Choosing moments to bound the energy of a 12-site piece of the triangular lattice in the attractive Hubbard model

The sites, with one orbital each, lie on a triangular grid:

 1   2   3   4       5
   6       7   8   9  10
            11  12

The 18 nearest-neighbour bonds are 1–2–3–4, 7–8–9–10, 11–12, 1–6, 2–6, 3–7, 4–7, 4–8, 5–9, 5–10, 7–11, 8–11, 8–12 and 9–12. The Hamiltonian is H = −t Σ hᵢⱼ + U Σ nᵢ↑nᵢ↓, where hᵢⱼ = Σσ (c†ᵢσ cⱼσ + h.c.) hops along a bond. Here t = 1 and U = −4, so energies are in units of t.

E₀ is the lowest energy of this finite lattice model with 12 electrons. Which of 12 families of constraints raise a lower bound on it most cheaply?

Bounds are rounded outwards (lower ones down, upper ones up), and in the table of candidates, shares between 1.5% and 2% are rounded down. Unless stated otherwise, gaps and percentages come from the printed numbers.

The one-electron levels are −3.484, −2.324, −1.961, −1.170, 0.170, 0.250, 1 (twice), 1.208, 1.331, 1.912 and 2.067, so 12 free electrons close a shell below a gap of 0.750, at a total of −17.04. With the interaction, the best determinant found gives E₀ ≤ −30.754, and a Lanczos vector of spin 0 over 853,776 determinants gives E₀ ≤ −32.672. Their difference, 1.918, serves as the correlation energy.

A ground state makes the matrix ⟨A†B⟩ positive semidefinite for A, B in any list of operators, and has ⟨A†(Σnᵢ − 12)⟩ = 0, so the least ⟨H⟩ under these conditions is a lower bound. The first list has 1, cᵢσ, nᵢ, nᵢ↑nᵢ↓, cᵢ↑cᵢ↓, the spins Sᵢ and their adjoints. Averaging over spin rotations and the four permutations of the sites that preserve H leaves 347 unknown moments, and the bound is −41.037, which up to rounding is the free value plus U for six pairs. No state has the optimal moments found. They make site 5 empty, single and double with probabilities p₀ = 0.578, p₁ = 0.000 and p₂ = 0.422, for which Cauchy–Schwarz limits √(⟨h₅₉⟩² + ⟨h₅,₁₀⟩²) to √(8p₁)(√p₀ + √p₂) = 0.00, yet they have √(0.807² + 1.686²) = 1.87.

At site 2 the equations of motion are
  [c₂↑, H] = −c₁↑ − c₃↑ − c₆↑ − 4n₂↓c₂↑,
  [n₂↓c₂↑, H] = −4n₂↓c₂↑ − (n₂↓c₁↑ − S⁻₂c₁↓ + c†₁↓c₂↑c₂↓) − (n₂↓c₃↑ − S⁻₂c₃↓ + c†₃↓c₂↑c₂↓) − (n₂↓c₆↑ − S⁻₂c₆↓ + c†₆↓c₂↑c₂↓).
They suggest some of these 12 candidates, each taken together with adjoints, spin-rotated images and i ↔ j:
- Hubbard operators: nᵢ↓cᵢ↑ on the 12 sites
- hops: Σσ c†ᵢσ cⱼσ on the 18 bonds
- triplet pairs: cᵢ↑cⱼ↑ on the 18 bonds
- spin-dressed electrons: Sᶻᵢcⱼ↑ + S⁻ᵢcⱼ↓ on the 18 bonds
- charge-dressed electrons: nᵢcⱼ↑ on the 18 bonds
- pair-dressed holes: c†ⱼ↓cᵢ↑cᵢ↓ on the 18 bonds
- spin twists: Sᵢ×Sⱼ on the 18 bonds
- distant charge dressings: nᵢcₖ↑ on the 16 pairs i, k two bonds apart
- distant pair dressings: c†ₖ↓cᵢ↑cᵢ↓ on the 16 pairs i, k two bonds apart
- two-site density matrices: ρ ⪰ 0 on the 18 bonds
- three-site density matrices: ρ ⪰ 0 on the 27 connected triples
- stationarity conditions: ⟨[H, A†B]⟩ = 0, true of any eigenstate, for A and B of the form cᵢ↑ or nᵢ↓cᵢ↑

Each round tries every candidate left. The table gives the share of the remaining gap that it closes, and in brackets the moments that it adds. Of those that close at least 2% and a third of the round's largest share, the best per added moment is kept. A row ends when its family is kept, and too large means over 3500 moments. Nothing tried in round 5 reaches 2%, so we stop there. Figures for sets whose bounds aren't printed use unrounded values.

candidate | round 1 | round 2 | round 3 | round 4 | round 5
Hubbard operators | 82% (139) | 74% (93)
hops | 51% (511) | 20% (481) | 1.8% (481) | <0.1% (409) | 0.2% (373)
triplet pairs | 0% (95) | 6% (95) | 1% (95) | 0% (95) | 0% (95)
spin-dressed electrons | 58% (689) | 27% (643) | 25% (853) | 30% (1413) | too large
charge-dressed electrons | 0% (669) | 12% (623) | 47% (833)
pair-dressed holes | 0% (639) | 20% (609) | 25% (855) | 49% (1413)
spin twists | 0% (95) | 10% (95) | 0% (95) | 0% (95) | 0% (95)
distant charge dressings | 0% (546) | 4% (546) | 7% (715) | 17% (1023) | too large
distant pair dressings | 0% (517) | 4% (517) | 5% (705) | 19% (1329) | too large
two-site density matrices | 43% (46)
three-site density matrices | 74% (1665) | 55% (1619) | 37% (1580) | 17% (1312) | too large
stationarity conditions | 0% (182) | 1.5% (168) | 2% (135) | 1% (135) | 1% (135)

round | added | moments | largest block | seconds for the kept set | E₀ ≥ | gap/correlation energy
1 | two-site density matrices | 393 | 20 | 0.2 | −37.431 | 248%
2 | Hubbard operators | 486 | 20 | 0.3 | −33.932 | 66%
3 | charge-dressed electrons | 1319 | 50 | 1.2 | −33.334 | 35%
4 | pair-dressed holes | 2732 | 80 | 8.4 | −33.012 | 18%

The pair-dressed holes work together with the two-site density matrices: they raise the bound by under 0.001 in round 1, but by 0.937 in round 2. Once the Hubbard operators are in, the gain from three-site density matrices falls from 2.613 to 0.461. Leaving one family out of the final set multiplies its gap by 1.00 (two-site density matrices), 9.7 (Hubbard operators), 2.8 (charge-dressed electrons) and 1.95 (pair-dressed holes).

Here are some uncertified moments of the optima found, beside the symmetry-averaged trial state's.

moment | round 1 | round 2 | round 4 | trial state
⟨n₁⟩ | 0.990 | 0.918 | 0.914 | 0.876
⟨n₂⟩ | 1.043 | 1.057 | 0.978 | 0.927
⟨n₃⟩ | 1.044 | 1.190 | 1.267 | 1.349
⟨n₄⟩ | 1.031 | 1.095 | 1.108 | 1.239
⟨n₅⟩ | 0.981 | 0.918 | 0.926 | 0.888
⟨n₇⟩ | 0.915 | 0.875 | 0.824 | 0.776
⟨n₈⟩ | 0.879 | 0.826 | 0.790 | 0.723
⟨n₁↑n₁↓⟩ | 0.420 | 0.373 | 0.366 | 0.339
⟨n₂↑n₂↓⟩ | 0.462 | 0.428 | 0.375 | 0.342
⟨n₃↑n₃↓⟩ | 0.463 | 0.499 | 0.529 | 0.573
⟨n₄↑n₄↓⟩ | 0.471 | 0.464 | 0.449 | 0.511
⟨n₅↑n₅↓⟩ | 0.417 | 0.373 | 0.371 | 0.344
⟨n₇↑n₇↓⟩ | 0.408 | 0.334 | 0.291 | 0.263
⟨n₈↑n₈↓⟩ | 0.387 | 0.300 | 0.262 | 0.223
⟨h₁₂⟩ | 0.822 | 0.747 | 0.745 | 0.750
⟨h₁₆⟩ | 1.211 | 1.177 | 1.113 | 1.209
⟨h₂₃⟩ | 1.262 | 1.053 | 1.054 | 1.072
⟨h₃₄⟩ | 0.873 | 0.688 | 0.604 | 0.458
⟨h₃₇⟩ | 0.848 | 0.667 | 0.615 | 0.547
⟨h₄₇⟩ | 0.755 | 0.781 | 0.790 | 0.795
⟨h₄₈⟩ | 1.032 | 0.793 | 0.857 | 0.877

With the multipliers checked in interval arithmetic, the families kept give −33.012 ≤ E₀ ≤ −32.672. For other values of U, here is the bracket with the first list and Hubbard operators, and the share of it that one more family closes. Families that would need 1800 moments or more in the original model are left out.

U | −8 | −2 | 1 | 2 | 4 | 8 | 16
E₀ ≤ | −53.167 | −24.051 | −14.162 | −11.704 | −7.981 | −4.441 | −2.324
E₀ ≥ | −55.001 | −24.727 | −14.426 | −12.631 | −10.086 | −6.983 | −4.130
hops | 0% | 0% | 5% | 4% | 3% | 2% | 2%
triplet pairs | 0% | 0% | 0% | 0% | 0% | 0% | 0%
spin-dressed electrons | 24% | 43% | 77% | 77% | 71% | 73% | 80%
charge-dressed electrons | 56% | 56% | 48% | 32% | 23% | 20% | 16%
pair-dressed holes | 29% | 31% | 18% | 18% | 13% | 10% | 6%
spin twists | 0% | 0% | 0% | 0% | 0% | 0% | 0%
distant charge dressings | 4% | 10% | 8% | 4% | 2% | 1% | 0.1%
distant pair dressings | 4% | 11% | 8% | 4% | 1% | 0.5% | 0.1%
two-site density matrices | 14% | 13% | 12% | 18% | 13% | 14% | 16%
stationarity conditions | 0.2% | 0.4% | 0.1% | <0.1% | 0% | 0% | 0%